Beyond T2 with three-electron density matrices: HSO⁺, (8e, 7o)

The model geometry is Cs, with these bond lengths in Å: S–O 1.45; S–H 1.40. Angle: H–S–O 104°. H is the Coulomb Hamiltonian of 8 electrons in the 7 natural orbitals of a ¹A′ CASSCF/cc-pVDZ solution, with 8 inner orbitals (7 a′, 1 a″) kept full. This finite model is defined by its integrals in double precision, and its lower bounds say nothing about the continuum.

Orbitals (Cs labels; main atomic weights; outer means beyond the valence shells):
1 (a′): mainly s; O 2s 67%, S 3p 13%
2 (a′): O 2p
3 (a′): σ(S–O); O 2p 67%, S 3p 29%
4 (a″): π(S–O); O 2p 56%, S 3p 42%
5 (a″): π*(S–O); S 3p 53%, O 2p 43%
6 (a′): σ*(S–O); S 3p 42%, O 2p 24%, non-valence 15%
7 (a′): outer O p

The determinant Φ with occupations |2222000⟩ lies at −472.5436 hartree. E is H's lowest singlet eigenvalue, in millihartree (mEh) from there, and −E will be called the correlation energy. How much of the gap that the two-electron conditions leave do the four three-electron conditions close, and which of them matter?

Energy bounds are rounded outwards (lower ones down, upper ones up). The gaps and percentages that follow come from the printed numbers, except the last sentence's shares, which are rounded to add up to 100%.

⟨H⟩ is linear in the one- and two-electron density matrices (the moments), so its minimum under conditions that every state obeys is a lower bound, here certified in interval arithmetic. The minimizing moments are called the optimum. With annihilators a, occupations n = a†a and their total N, ⟨B†B⟩ ≥ 0 for any linear combination B of monomials aa (D), a†a† (Q) or a†a (G). For aaa (T1) or a†aa (T2), the three-electron terms cancel in ⟨B†B + BB†⟩ ≥ 0. The moments are spin-invariant, and obey the sum rules ⟨X(N − 8)⟩ = ⟨XS_z⟩ = 0 for X = 1 or a†a.

Full CI (260 ¹A′ functions) gives a state Ψ with the leading weights |2222000⟩ 0.929, |2220200⟩ 0.032, |2211110⟩ 0.013, |2121101⟩ 0.0075, |2112011⟩ 0.0054, |2202020⟩ 0.0047. Ψ proves E ≤ −135.0655 and is numerically exact, so a lower bound's gap to that is its own slack. With two-electron moments alone:
conditions | E ≥ | gap | gap over −E | seconds
DQG | −141.96 | 6.8945 | 5.1% | 0.2
DQG+T1 | −139.34 | 4.2745 | 3.2% | 0.3
DQG+T1+T2 | −135.578 | 0.5125 | 0.38% | 2.1

T1 and T2 each ask only that a sum of two squares be positive. With three-electron moments as further unknowns, each square can be held positive alone: ⟨B†B⟩ ≥ 0 for B of type aaa (D3) and a†a†a† (Q3), which add up to T1, and a†aa (E3) and a†a†a (F3), which add up to T2. The sum rules, now also with X = a†a†aa, tie the 56 electron triples to the 28 pairs. The unknowns grow from 365 to 3,903, and the new conditions are matrices of these sizes, by spatial symmetry.
operators | a′ | a″
D3, Q3, spin 1/2 | 60 | 52
D3, Q3, spin 3/2 | 15 | 20
E3, F3, spin 1/2 | 185 | 158
E3, F3, spin 3/2 | 75 | 72

Each line below adds some of them to DQG+T1+T2. An eigenvalue is the least value of a condition's mean square over B with coefficients of norm 1, and the last column has those below −10⁻⁵ of the conditions left out, at the optimum found. That optimum is uncertified. Its three-electron moments do not enter ⟨H⟩ and need not be unique, so one violated inequality can sometimes be mended at no cost, even where the whole condition cannot.
added | E ≥ | gap over −E | share of the DQG+T1+T2 gap closed | seconds | eigenvalues
D3 and Q3 | −135.578 | 0.38% | 0% | 55 | E3 −0.0036, F3 −0.0037
E3 | −135.1795 | 0.084% | 78% | 56 | Q3 −0.00044, F3 −0.00065
F3 | −135.1216 | 0.042% | 89% | 55 | D3 −0.00004, E3 −0.00018
E3 and F3 | −135.0890 | 0.017% | 95% | 63 | –
all four | −135.0887 | 0.017% | 95% | 66 | –

With D3 and Q3, the optimum violates F3, for example on orbitals 1 [mainly s], 5 [π*(S–O)] and 6 [σ*(S–O)]. Take B₁ = a†₅↑a†₆↑a₁↓, B₂ = a†₁↑a†₆↑a₅↓ and B₃ = a†₁↑a†₅↑a₆↓.
rounded mean of | Ψ | optimum
B₁†B₁ = n₁↓(1−n₅↑)(1−n₆↑) = n₁↓ − n₁↓n₅↑ − n₁↓n₆↑ + n₁↓n₅↑n₆↑ | 0.9401 | 0.9396
B₂†B₂ = (1−n₁↑)n₅↓(1−n₆↑) | 0.0018 | 0.0016
B₃†B₃ = (1−n₁↑)(1−n₅↑)n₆↓ | 0.0003 | 0.0001
B₁†B₂ = −(1−n₆↑)a†₁↑a†₁↓a₅↓a₅↑ | 0.0397 | 0.0401
B₁†B₃ = (1−n₅↑)a†₁↑a†₁↓a₆↓a₆↑ | −0.0162 | −0.0165
B₂†B₃ = −(1−n₁↑)a†₅↑a†₅↓a₆↓a₆↑ | −0.0007 | 0.0000
For B = B₁ − 11B₂ + 12B₃, the last column gives ⟨B†B⟩ = 0.9396 + 121×0.0016 + 144×0.0001 − 22×0.0401 − 24×0.0165 − 264×0.0000 = −0.1306, against 0.1237 in Ψ. T2 lets this pass, because the optimum's ⟨BB†⟩ is about 8.2, which makes up for it. Imposing this 3×3 block alone gains next to nothing.

With E3, the optimum violates F3, for example on orbitals 1 [mainly s], 2 [O 2p] and 3 [σ(S–O)]. Take B₁ = a†₁↑a†₃↑a₂↓ and B₂ = a†₁↑a†₂↑a₃↓.
rounded mean of | Ψ | optimum
B₁†B₁ = (1−n₁↑)n₂↓(1−n₃↑) = n₂↓ − n₁↑n₂↓ − n₂↓n₃↑ + n₁↑n₂↓n₃↑ | 0.00003 | 0.00004
B₂†B₂ = (1−n₁↑)(1−n₂↑)n₃↓ | 0.00003 | 0.00001
B₁†B₂ = −(1−n₁↑)a†₂↑a†₂↓a₃↓a₃↑ | −0.00001 | 0.00012
In the last column the cross term's size exceeds the Cauchy–Schwarz limit √(0.00004×0.00001) = 0.00002. For B = B₁ − B₂, ⟨B†B⟩ = 0.00004 + 0.00001 − 2×0.00012 = −0.00019, against 0.00008 in Ψ. T2 lets this pass, because the optimum's ⟨BB†⟩ is about 0.027, which makes up for it. Imposing this 2×2 block alone gives E ≥ −135.1792, closing 0.3% of the gap of that rung.

The optima can be compared with Ψ. In this selection, n with no arrow counts both spins, and S is an orbital's spin.
rounded mean of | Ψ | all four | DQG+T1+T2 | DQG
n₁ | 1.995 | 1.995 | 1.995 | 1.994
n₂ | 1.977 | 1.977 | 1.976 | 1.973
n₃ | 1.969 | 1.969 | 1.968 | 1.966
n₄ | 1.912 | 1.911 | 1.911 | 1.901
n₅ | 0.094 | 0.094 | 0.094 | 0.106
n₆ | 0.032 | 0.032 | 0.033 | 0.034
n₇ | 0.022 | 0.022 | 0.023 | 0.025
a†₅↑a†₅↓a₄↓a₄↑ | −0.177 | −0.177 | −0.177 | −0.193
a†₆↑a†₆↓a₃↓a₃↑ | −0.072 | −0.072 | −0.073 | −0.077
a†₇↑a†₇↓a₂↓a₂↑ | −0.059 | −0.059 | −0.060 | −0.070
S₄·S₅ | −0.014 | −0.014 | −0.013 | −0.012
S₃·S₆ | −0.013 | −0.013 | −0.012 | −0.013

So −135.0887 ≤ E ≤ −135.0655. The three-electron conditions divide the gap by about 0.5125/0.0232 = 22, for 31 times the run time. What is left is the sum of the certificate's squares in Ψ. In the one found, before rounding, F3 holds 62%, E3 holds 36% and the others 2%.